⁷⁶Rb in the p3/2–f5/2–p1/2 shell model with a contact force

⁷⁶Rb is modelled as nine protons and eleven neutrons outside an inert ⁵⁶Ni core, in the finite basis of the orbits 1p3/2, 0f5/2 and 1p1/2 at ε = 0, 0.8 and 1.1 MeV. They interact only through the contact force −C b³ δ(r₁ − r₂), for oscillator orbitals of length b, with C = 50 MeV. Bound the ground-state energy E, the lowest of 394 levels.

After allowing for any numerical error, bounds are rounded outwards (lower ones down, upper ones up). Gaps come from the printed numbers, and each set of other percentages is rounded to sum to 100%, counting any unlisted rest.

Diagonal elements of the interaction V, in MeV:
p3/2–p3/2, J = 0…3: −1.80, −1.08, −0.36, −1.08
p3/2–f5/2, J = 1…4: −1.23, −0.49, −0.25, −0.49 (T = 0) and 0, −0.12, 0, −0.39 (T = 1)
p3/2–p1/2, J = 1, 2: −1.80, −1.08 (T = 0) and 0, −0.72 (T = 1)
f5/2–f5/2, J = 0…5: −1.82, −0.99, −0.42, −0.56, −0.17, −0.87
f5/2–p1/2, J = 2, 3: −0.27, −0.68 (T = 0) and −0.41, 0 (T = 1)
p1/2–p1/2, J = 0, 1: −0.90, −0.90
Between J = 0 pairs in p3/2, f5/2, p1/2, V ≈ [−1.80, −0.84, −1.27; −0.84, −1.82, −0.59; −1.27, −0.59, −0.90].

Average over all determinants of protons (p3/2)⁴ (f5/2)⁵, neutrons (p3/2)⁴ (f5/2)⁶ (p1/2)¹. Pair counts times means of the unrounded V, isospin 0 then 1, are 10·(−1.0804) + 18·(−0.6002) for p3/2–p3/2, 22·(−0.5134) + 66·(−0.1711) for p3/2–f5/2, 2·(−1.3505) + 6·(−0.4502) for p3/2–p1/2, 17.5·(−0.7817) + 37.5·(−0.3648) for f5/2–f5/2 and 2.5·(−0.5134) + 8.5·(−0.1711) for f5/2–p1/2. With Σε = 9.9, this centroid gives E ≤ −69.79.

H is the sum over 190 pairs of V + (ε₁ + ε₂)/19, whose lowest eigenvalues, with their (J, T), are at least −3.328 (0, 1), −2.812 (1, 0), −1.607 (1, 0) and −1.197 (2, 1). So E ≥ 190·(−3.328) ≥ −632.32.

Minimizing ⟨H⟩ over two-body density matrices that obey necessary conditions gives a lower bound. Coupled to good angular momentum, the matrix has 63 entries, with ⟨T²⟩ ≥ 2. D, Q and G require ⟨O†O⟩ ≥ 0 for O = aa, a†a† and a†a, and T1 and T2 require ⟨O†O + OO†⟩ ≥ 0 for a†a†a† and a†a†a, in blocks labelled by the rank and isospin of O. Where a row's optimum clearly violates a block not yet imposed, one is named. The last row gives up isospin averaging, to fix exactly Z = 9 valence protons.
conditions | blocks, largest size | E ≥ | gap | violated eigenvalue | time
D | 10, 5 | −632.20 | 6818% | G(1, 0): −22 | 30 ms
DQ | 20, 5 | −87.98 | 124% | G(1, 0): −0.49 | 50 ms
DG | 22, 8 | −82.81 | 60% | Q(2, 0): −0.21 | 70 ms
DQG | 32, 8 | −80.30 | 29% | T2(7/2, 1/2): −0.034 | 80 ms
+T1 | 45, 22 | −80.30 | 29% | T2(7/2, 1/2): −0.034 | 0.2 s
+T2 | 60, 66 | −79.91 | 24% | – | 1 s
+sharp Z | 64, 130 | −78.96 | 13% | – | 19 s
From above, Hartree–Fock (0.3 s) gives −77.08 and diagonalization (394 states, 0.1 s) gives −77.92. So −78.96 ≤ E ≤ −77.92 MeV, with the lower bound from the +sharp Z row, whose own certificate isn't printed. Gaps to that upper bound are shares of 8.13 MeV, the trial state's gain below the centroid.

In the trial state, the DQG certificate's squares make up its gap of 2.38 MeV (G 87%, Q 13%). Of its 12 G blocks, these matter most. Listed, from unrounded values, are the lowest eigenvalue at the DQ optimum, the MeV lost if the block is dropped, its squares' value in the trial state, and the main transitions in its leading square.
block | eigenvalue | loss | value | transitions
(1, 0) | −0.49 | 1.3 | 0.66 | 79% p3/2→p3/2, 12% f5/2→f5/2, 8% f5/2→p3/2
(3, 0) | −0.49 | 0.58 | 0.34 | 65% f5/2→f5/2, 20% f5/2→p1/2, 9% f5/2→p3/2
(5, 0) | −0.49 | 0.41 | 0.79 | 100% f5/2→f5/2
(2, 0) | −0.32 | 0.21 | 0.15 | 57% f5/2→p1/2, 28% f5/2→p3/2, 9% p1/2→f5/2
(4, 0) | −0.26 | 0.042 | 0.11 | 92% f5/2→p3/2, 8% p3/2→f5/2

The orbits' occupations (uncertified), and the number of pairs in the fullest J = 0 isotriplet, with I the total spin:
optimum | p3/2 | f5/2 | p1/2 | pairs | ⟨I²⟩
DQ | 7.39 | 9.04 | 3.57 | 7.80 | −57.1
DQG | 7.83 | 8.32 | 3.85 | 3.41 | 0.5
+T1 | 7.83 | 8.32 | 3.85 | 3.41 | 0.5
+T2 | 7.89 | 8.21 | 3.90 | 3.32 | 0.1
Hartree–Fock | 8.00 | 8.03 | 3.97 | 3.00 | 16.2
diagonalization | 7.95 | 8.09 | 3.96 | 3.01 | 20.0

With ⟨H⟩ ≤ −77.92 added, the last rung proves that the lowest state has, on average, 7.31 to 8.00 nucleons in p3/2, 7.99 to 9.04 in f5/2 and 3.25 to 4.00 in p1/2. So f5/2 holds at least 1.96 fewer than the 11 of simple filling.